Ising model on the close-packed bilayer, with J₁, J₁′, J₂, W and h

The infinite close-packed bilayer consists of the integer points (x, y, z) with z = 0 or 1 and x − y ≡ z mod 3, with metric R² = x² + xy + y² + 2z². Each site has a spin σ = ±1, and H = Σ J σᵢσⱼ + Σ W σᵢσⱼσₖ − Σ h σᵢ, counting each pair once, with couplings labelled by symmetry class. W acts on every image of the equilateral triangle (0,0,0), (1,1,0), (1,0,1) (3 per site).

class | R² | example | pairs per site
1 | 3 | (0,0,0) to (1,1,0), Δz = 0 | 3
1′ | 3 | (0,0,0) to (1,0,1), Δz = ±1 | 3/2
2 | 6 | (0,0,0) to (0,2,1) | 3/2

Bound the ground-state energy per site, E₀, for (J₁, J₁′, J₂, W, h) = (3, −1, −2, 1, 13), (3, 1, 1, 1, 17) and (10, 2, 10, −5, 48).

With spatial averages M = ⟨σ⟩, C = ⟨σᵢσⱼ⟩ and T = ⟨σᵢσⱼσₖ⟩, the energy per site is E = 3J₁C₁ + (3/2)J₁′C₁′ + (3/2)J₂C₂ + 3WT − hM. An inequality that holds in every state of a small cluster can be averaged over all the cluster's symmetry images. That makes it a linear constraint on these moments in any configuration, periodic or not. Below, a, b, c, … are the values on a cluster's sites, in order, and brackets give the classes of their pairs. Each step adds a constraint that the last optimum violates, and minimizes E again. The steps were picked from a wider search, with the final certificate known.

For (3, −1, −2, 1, 13), E = −13M + 9C₁ − (3/2)C₁′ − 3C₂ + 3T. Term by term, E ≥ −59/2 at the moments (M, C₁, C₁′, C₂, T) = (1, −1, 1, 1, −1).
On the pair a (0,0,0), b (1,1,0) [in class 1], L₁ = ⟨(1−a)(1−b)⟩ = 1 − 2M + C₁ ≥ 0. It was −2 at the last optimum; now linear programming gives E ≥ −33/2 at (0, −1, 1, 1, −1).
On the right triangle a (0,0,0), b (1,1,0), c (0,2,1) [ab in class 1; bc in 1′; ac in 2], ⟨(a+b−c)²⟩ = 3 + 2C₁ − 2C₁′ − 2C₂ ≥ 1, as the sum is odd, so L₂ = 1 + C₁ − C₁′ − C₂ ≥ 0. It was −2; now E ≥ −27/2 at (0, −1, −1, 1, −1).
On (0,0,0), (1,1,0), (−1,2,0) [all pairs in class 1], (a+b+c)² ≥ 1 gives L₃ = 1 + 3C₁ ≥ 0. It was −2; now E ≥ −77/6 at (1/3, −1/3, −1/3, 1, −1).
On the regular tetrahedron a (2,−1,0), b (0,0,0), c (1,1,0), d (1,0,1) [ab, ac, bc in 1; ad, bd, cd in 1′], ⟨(a+b+c+d−1)²⟩ = 5 − 8M + 6C₁ + 6C₁′ ≥ 1, so L₄ = 2 − 4M + 3C₁ + 3C₁′ ≥ 0. It was −4/3; now E ≥ −25/2 at (1/2, 0, 0, 1, −1).
On (0,0,0), (1,1,0), (1,0,1) [ab in 1; ac, bc in 1′; abc in T], L₅ = ⟨(1−a)(1−b)(1+c)⟩ = 1 − M + C₁ − 2C₁′ + T ≥ 0. It was −1/2; now E ≥ −157/14 at (5/7, 3/7, −1/7, 1, −1).
On (0,0,0), (1,0,1) [in class 1′], L₆ = ⟨(1−a)(1−b)⟩ = 1 − 2M + C₁′ ≥ 0. It was −4/7; now E ≥ −11 at (1/2, 0, 0, 1, −1/2).
The certificate is E + 11 = (15/8)L₁ + (11/8)L₄ + 3L₅ + (3/8)L₆ + 3(1 − C₂), in which no term is negative. From above, a search of periodic cells suggests σ = −1 only at (0,0,0), (0,2,1), with periods (2,2,0), (−2,4,0) (8-site cell). Per cell 12 of 24, 6 of 12 and 0 of 12 pairs are antiparallel, which matches the optimum, so E₀ = −11.
Relative to the ordering energy (a uniformly random configuration’s energy minus this one’s), 11, the gap went 168%, 50%, 23%, 17%, 14%, 1.9%, 0, and dropping one constraint reopens it to 17% (L₄), 14% (L₅) or 1.9% (L₆). Dropping just L₁ costs nothing. As C₁ = (1/4)L₁ + (1/4)L₄ − (3/4)L₆, any configuration within ε of E₀ has −2ε ≤ C₁ ≤ (2/11)ε.

For (3, 1, 1, 1, 17), E = −17M + 9C₁ + (3/2)C₁′ + (3/2)C₂ + 3T. With L₁ to L₆, E ≥ −23/2 at (1/2, 0, 0, −1, −1/2).
On (0,0,0), (0,2,1) [in class 2], L₇ = ⟨(1−a)(1−b)⟩ = 1 − 2M + C₂ ≥ 0. It was −1; now E ≥ −10 at (1/2, 0, 0, 0, −1/2).
On the regular octahedron a (0,0,0), b (1,1,0), c (−1,2,0), d (1,0,1), e (−1,1,1), f (0,2,1) [ab, ac, bc, de, df, ef in 1; ad, ae, bd, bf, ce, cf in 1′; af, be, cd in 2], ⟨(a+b+c+d+e+f−3)²⟩ = 15 − 36M + 12C₁ + 12C₁′ + 6C₂ ≥ 1, so L₈ = 7 − 18M + 6C₁ + 6C₁′ + 3C₂ ≥ 0. It was −2; now E ≥ −156/17 at (7/17, 1/17, −3/17, 19/51, −1).
On (0,0,0), (1,1,0), (1,0,1) [ab in class 1; abc in T], ⟨(1−a)(1+b)(1−c) + (1+a)(1−b)(1−c)⟩ = 2 − 2M − 2C₁ + 2T, so L₉ = 1 − M − C₁ + T ≥ 0. It was −8/17; now E ≥ −9 at (1/2, 0, 0, 2/3, −1/2).
The certificate is E + 9 = (5/4)L₄ + (21/8)L₅ + (1/2)L₈ + (3/8)L₉. Take σ = −1 only where y + 2z ≡ 0 mod 4 (8-site cell). Per cell 12 of 24, 6 of 12 and 2 of 12 pairs are antiparallel, which matches the optimum, so E₀ = −9.
Relative to the ordering energy, 9, the gap went 28%, 11%, 2.0%, 0, and dropping one constraint reopens it to 19% (L₄), 30% (L₅), 11% (L₈) or 2.0% (L₉). For general couplings the multipliers are (3h − 6J₁ − 3J₁′ − 15J₂ − 15W)/4 on L₁, (6J₁ + 3J₁′ − 3J₂ + 9W − h)/8 on L₄, (18J₁ − 3J₁′ + 15J₂ + 27W − 3h)/16 on L₅, J₂/2 on L₈ and (3J₁′ + 21W + 3h − 18J₁ − 15J₂)/16 on L₉. Varying h alone, the proof holds for 17 ≤ h ≤ 27. Above 27 the structure is beaten by σ = −1 only where 3x + z ≡ 1 mod 9 (6-site cell), with moments (2/3, 1/3, 1/3, 1/3, 0).

For (10, 2, 10, −5, 48), E = −48M + 30C₁ + 3C₁′ + 15C₂ − 15T. With L₁ to L₉, E ≥ −45 at (1/3, −1/3, 1/3, −1/3, 1).
On the sites of L₅, L₁₀ = ⟨(1−a)(1−b)(1−c)⟩ = 1 − 3M + C₁ + 2C₁′ − T ≥ 0. It was −2/3; now E ≥ −44 at (1/3, −1/3, 2/3, −1/3, 1).
On the regular tetrahedron a (2,−1,0), b (0,0,0), c (1,1,0), d (1,0,1) [ab, ac, bc in class 1; abd, acd, bcd in T], ⟨(1−a)(1−b)(1−c)(1−d) + (1+a)(1+b)(1+c)(1−d)⟩ = 2 − 2M + 6C₁ − 6T, so L₁₁ = 1 − M + 3C₁ − 3T ≥ 0. It was −10/3; now E ≥ −111/4 at (1/4, −1/3, 1/6, −1/2, −1/12).
On the square a (0,0,0), b (1,1,0), c (−1,1,1), d (0,2,1) [ab, cd in 1; ac, bd in 1′; ad, bc in 2], ⟨(a+b+c+d−1)²⟩ = 5 − 8M + 4C₁ + 4C₁′ + 4C₂ ≥ 1, so L₁₂ = 1 − 2M + C₁ + C₁′ + C₂ ≥ 0. It was −1/6; now E ≥ −27 at (1/3, −2/9, 2/9, −1/3, 0).
On the regular octahedron a (0,0,0), b (1,1,0), c (−1,2,0), d (1,0,1), e (−1,1,1), f (0,2,1), add these lines, whose means follow the arrows:
  −3(a + b + c + d + e + f) → −18M
  ab + ac + bc + de + df + ef → 6C₁
  2(af + be + cd) → 6C₂
  abd + ace + ade + bcf + bdf + cef → 6T
Over 2⁶ states the least sum is −8, so L₁₃ = 4 − 9M + 3C₁ + 3C₂ + 3T ≥ 0. It was −2/3; now E ≥ −77/3 at (1/3, −1/9, 1/9, −1/3, 1/9).
The certificate is E + 77/3 = (29/4)L₇ + (5/4)L₁₀ + 7L₁₁ + (1/2)L₁₂ + (29/12)L₁₃. Take σ = −1 only where 3x + y − z ≡ 0, 2 mod 6 (12-site cell). Per cell 20 of 36, 8 of 18 and 12 of 18 pairs are antiparallel, which matches the optimum, so E₀ = −77/3.
Relative to the ordering energy, 77/3, the gap went 75%, 71%, 8.1%, 5.2%, 0, and dropping one constraint reopens it to 42% (L₇), 71% (L₁₁), 1.3% (L₁₂) or 5.2% (L₁₃). Dropping just L₁₀ costs nothing. For general couplings the multipliers are (3J₂ + h − 8J₁ − 2J₁′ − 7W)/4 on L₇, (J₁′ + h − 2J₁ − 3J₂ − W)/4 on L₁₀, (2J₁ − J₁′ − 2W)/4 on L₁₁, (2J₁ + 2J₁′ + 3J₂ + W − h)/2 on L₁₂ and (4J₁ − 2J₁′ − 3J₂ + 5W + h)/12 on L₁₃. Varying h alone, the proof holds for 43 ≤ h ≤ 49. Below 43 the structure is beaten by σ = −1 only where x + y + z ≡ 0 mod 2 (4-site cell), with moments (0, −1/3, 1/3, −1, 0). Above 49 it is beaten by σ = −1 only at (0,0,0), (1,0,1), with periods (2,2,0), (−2,4,0) (8-site cell), with moments (1/2, 0, 1/3, 0, 1/6).

The searches whose results were kept took 0.6 s.